Extended Bose–Hubbard model on the fishbone chain at filling 1/2

Each site of the infinite fishbone chain (a backbone of A sites, each with two B sites hanging from it) holds any number of bosons, n = b†b. An A site (1/3 of all) has 2 backbone bonds and 2 side bonds, and a B site has 1 side bond.
H = −Σ_backbone K_ij − 2 Σ_side K_ij + Σ_backbone n_i n_j + 2 Σ_side n_i n_j + Σ u_i, with K_ij = b_i†b_j + h.c. and u = (3/2)n(n − 1).
Bound e, the lowest energy per site at mean density ⟨n⟩ = 1/2.

Bounds and percentage ranges are rounded outwards (lower ends down, upper ends up). Gaps and other percentages come from the printed numbers.

Anderson's bound writes H as a sum of overlapping cluster Hamiltonians h, each at least its lowest level. A chemical potential handles the density: replacing u by v = u + 1.6n shifts e by 0.8. Each h conserves N = Σ n, so small N can be diagonalized (levels at or near the minimum are rounded down, to certified floors). For the tail of large N, h is bounded by a sum of one-site floors, since ±K_ij ≤ n_i + n_j, and n_i n_j ≥ 0.
A backbone bond has h = −K₁₂ + n₁n₂ + (1/6)(v₁ + v₂). On |1, 1⟩, |2, 0⟩ (symmetrized) it is [23/15, −2; −2, 31/30]. For N = 0…6 the lowest levels are 0, −0.7334, −0.732, −0.003, 1.445, 3.592, 6.402. For whole n the floor is 0.25n² − (59/60)n ≥ 0.7n − 2.8 on each end, so h ≥ 0.7N − 5.6, which is at least −0.7 from N = 7 on.
A side bond, from A to B, has h = −2K₁₂ + 2n₁n₂ + (1/3)v₁ + v₂. On |0, 2⟩, |1, 1⟩, |2, 0⟩ it is [6.2, −2√2, 0; −2√2, 62/15, −2√2; 0, −2√2, 31/15]. For N = 0…4 the lowest levels are 0, −1.0033, −0.369, 1.64, 4.858. For whole n the floor is 0.5n² − (59/30)n ≥ 2n − 118/15 on A and 1.5n² − 1.9n ≥ 2n − 2.4 on B, so h ≥ 2N − 154/15, which is at least −0.2667 from N = 5 on.
So e ≥ −0.8 + 1/3 × (−0.7334) + 2/3 × (−1.0033) ≥ −1.714.

For the star of bonds around an A site, let h be 0.95u + 0.89n at the centre, plus the mean of 0.05u + 0.15n − K + n n_centre over its 2 backbone neighbours, plus the mean of 2u + 2.08n − 4K + 4n n_centre over its 2 side neighbours. For N = 0…6 the lowest levels are 0, −1.991, −2.438, −2.4384, −2.306, −2.095, −1.828, and none is below −1.514 from there to N = 36. For whole n the floor is 1.425n² − 5.535n ≥ 0.9n − 7.17 on the centre, 0.0375n² − 0.4625n ≥ 0.9n − 12.375 on each of 2 tips and 1.5n² − 2.46n ≥ 0.9n − 1.86 on each of 2 tips, so h ≥ 0.9N − 35.64, which is at least −2.34 from N = 37 on. The stars add up to H with u replaced by u + 1.04n, so e ≥ −0.52 + 1/3 × (−2.4384) ≥ −1.333.

Trial states bound e from above. The best Gutzwiller product of one-site states that was found has probabilities P(0), P(1), … ≈ 0.459, 0.417, 0.111, 0.012, 0.001, <0.001, … with |⟨b⟩| = 0.81 on A, and 0.627, 0.337, 0.035, 0.001, <0.001, … with |⟨b⟩| = 0.62 on B. From its unrounded amplitudes, on-site energy 0.23, neighbours' interaction 0.526 and hopping −1.792 give e ≤ −1.036. Products of clusters of 2 and 1 sites, holding 1/2 of the side bonds, give −1.115. Matrix-product states of bond dimension 2, 4, 8 and 12 give −1.229, −1.251, −1.254 and −1.255.

In the table, a cluster's bonds first have equal weights within a class, each with its share of its ends. Then each u, n, K_ij and n_i n_j gets its own weight. The chemical potential is optimized for every entry. Sectors up to the listed N are certified one by one, on symmetric states, which hold the lowest level by Perron–Frobenius. Gaps from the reweighted bounds to −1.255 are relative to T = 1.78, the size of the hopping energy in the matrix-product state.
clusters | sites | N ≤ | states in the largest sector | e ≥ (equal) | e ≥ (reweighted) | gap | seconds
bonds | 2, 2 | 24 | 25 | −1.713 | −1.668 | 23% | 0.2
stars | 5 | 37 | 27930 | −1.347 | −1.333 | 4.4% | 20
sections 2 sites long | 6 | 21 | 10010 | −1.343 | −1.343 | 4.9% | 2

Once averaged over the lattice's symmetries, a state has the same ⟨n⟩, ⟨u⟩ and ⟨K⟩ throughout each class, and reweighting exploits that. The optimum of the equally weighted stars has these uncertified averages:
part | averages | its best share of the class's u or K
α: 1 A site of degree 4 | ⟨n⟩ = 0.79, ⟨u⟩ = 0.46 | 0.95
β: 2 A sites of degree 1 | ⟨n⟩ = 0.22, ⟨u⟩ = 0.02 | 0.05
γ: 2 B sites of degree 1 | ⟨n⟩ = 0.40, ⟨u⟩ = 0.06 | 1.00
2 backbone bonds α–β | ⟨K⟩ = 0.81 | 1.00
2 side bonds α–γ | ⟨K⟩ = 1.11 | 1.00
After reweighting, ⟨u⟩ = 0.38 to 0.41 on A sites, ⟨u⟩ = 0.06 on B sites, ⟨K⟩ = 1.33 on backbone bonds and ⟨K⟩ = 1.05 on side bonds. Leaving the weights of n or of u unoptimized gives −1.334 or −1.336. With all weights free, also making equivalent sites agree on every P(n) up to n = 4 adds nothing visible. Thus −1.333 ≤ e ≤ −1.255, and the Gutzwiller bound is too high by 12% to 17% of T.

With the hopping scaled by s, using reweighted bonds:
s | e ≥ | Gutzwiller e ≤ | its largest |⟨b⟩|
1/4 | −0.417 | −0.029 | 0.50
1/2 | −0.834 | −0.227 | 0.65
3/4 | −1.251 | −0.603 | 0.75
5/4 | −2.113 (limited by the tail) | −1.494 | 0.85
3/2 | −2.581 (limited by the tail) | −1.964 | 0.88
2 | −3.546 (limited by the tail) | −2.924 | 0.91
As e is concave in s, the true hopping energy at s = 1 is at least (−3.546 + 1.255)/1 = −2.291 and at most (−1.255 + 0.417)/0.75 < −1.117.